Relaxation rate of a birth–death process with saturable gain

A count n = 0, 1, 2, … rises by one at rate b(n) = 0.2n(n − 1) + 16(n + 1)/(n + 4) (pairwise autocatalysis + saturable gain) and falls by one at rate d(n) = 0.5n(n − 1) + 6 min(n, 2) (pairwise competition + service). Bound the generator's gap Δ, with no cut-off on n.

Bounds are rounded outwards (lower ones down, upper ones up), and the constant B in Hardy's inequality is rounded up. Percentages come from the printed bounds.

For any observable f, the differences f(n+1) − f(n) decay under a tridiagonal matrix whose row n is −d(n), a(n) = b(n) + d(n+1), −b(n+1). Constants drop out, so its lowest level is Δ. A positive trial vector with successive ratios v(n) gives Chen's Barta-type bound Δ ≥ inf κ(n), κ = a(n) − d(n)/v(n−1) − b(n+1)v(n).
With v = 1, κ = (3n³ + 27n² + 60n − 240)/[5(n + 4)(n + 5)] for n ≥ 2, and runs 3.6, 5, 2/35, 33/35, 26/15, 37/15, …. Its least value is at n = 2, so Δ ≥ 2/35.
With v = 9/8, κ = (11n⁴ + 286n³ + 1663n² + 3740n − 13440)/[360(n + 4)(n + 5)] for n ≥ 2, and runs 2.8, 277/60, 0.2087, 89/84, 1.9, 2.761, …. Its least value is at n = 2, so Δ ≥ 0.208.

From π(n+1)/π(n) = b(n)/d(n+1), the equilibrium π runs 0.415, 0.277, 0.136, 0.076, 0.044, 0.025, 0.013, 0.0070, 0.0035, …, with median 1. Hardy's inequality gives Δ ≥ 1/(4B), where B is the largest product of a tail's probability and the resistance Σ1/(πb) between it and the median. From the unrounded π, the largest on each side are 1/b(0) = 1/4 for n = 0 and 0.09561 × 2.706 for n ≥ 4. So Δ ≥ 1/(4 × 0.259) ≥ 0.965.

To force κ ≥ x, take p(n) = b(n+1)v(n) from the pivots p(n) = a(n) − x − b(n)d(n)/p(n−1):
n | b | d | a | p at x = 2.54, rounded down | at 2.55, up
0 | 4 | 0 | 10 | 7.46 | 7.45
1 | 6.4 | 6 | 19.4 | 11.712 | 11.696
2 | 8.4 | 13 | 23.4 | 11.536 | 11.514
3 | 362/35 | 15 | 992/35 | 12.354 | 12.319
4 | 12.4 | 18 | 34.4 | 13.792 | 13.732
5 | 44/3 | 22 | 125/3 | 15.731 | 15.62
6 | 17.2 | 27 | 50.2 | 18.138 | 17.919
7 | 1102/55 | 33 | 3302/55 | 21.042 | 20.587
8 | 23.2 | 40 | 71.2 | 24.557 | 23.574
9 | 1736/65 | 48 | 5441/65 | 28.963 | 26.778
10 | 214/7 | 57 | 683/7 | 34.865 | 29.947
11 | 34.8 | 67 | 112.8 | – | 32.393
12 | 39.4 | 78 | 129.4 | – | 31.978
13 | 3772/85 | 90 | 12527/85 | – | 19.932
14 | 746/15 | 103 | 2501/15 | – | −92.817
As p(10) ≥ b(11), continue with v = 1. Then κ(11 + j) − 2.54 ≥ (30j³ + 1133j² + 13493j + 46320)/[50(j + 15)(j + 16)] ≥ 0, so Δ ≥ 2.54. The pivot −92.817 shows that a finite block has a level at or below 2.55, so Δ ≤ 2.55.

The same two tests, with x optimized:
pivots kept | tail v | Δ ≥ | Δ ≤ | width over the best upper bound | seconds
3 | 11/10 | 1.06 | 5.27 | 165% | 0.08
6 | 1 | 2.40 | 3.14 | 29% | 0.09
9 | 1 | 2.516 | 2.65 | 5.3% | 0.09
11 | 1 | 2.5405 | 2.575 | 1.4% | 0.07
14 | 1 | 2.54704 | 2.5505 | 0.14% | 0.07
17 | 1 | 2.54759 | 2.54789 | 0.012% | 0.08
20 | 1 | 2.54763 | 2.54767 | 0.0016% | 0.08

So 2.54763 ≤ Δ ≤ 2.54767, a width of 0.0016% of the upper bound. Hardy reaches 38% of that bound, and v = 9/8 reaches 8.2%. The test function n has ⟨b⟩/Var n ≈ 6.82/2.58, about 1.04 times that bound (uncertified).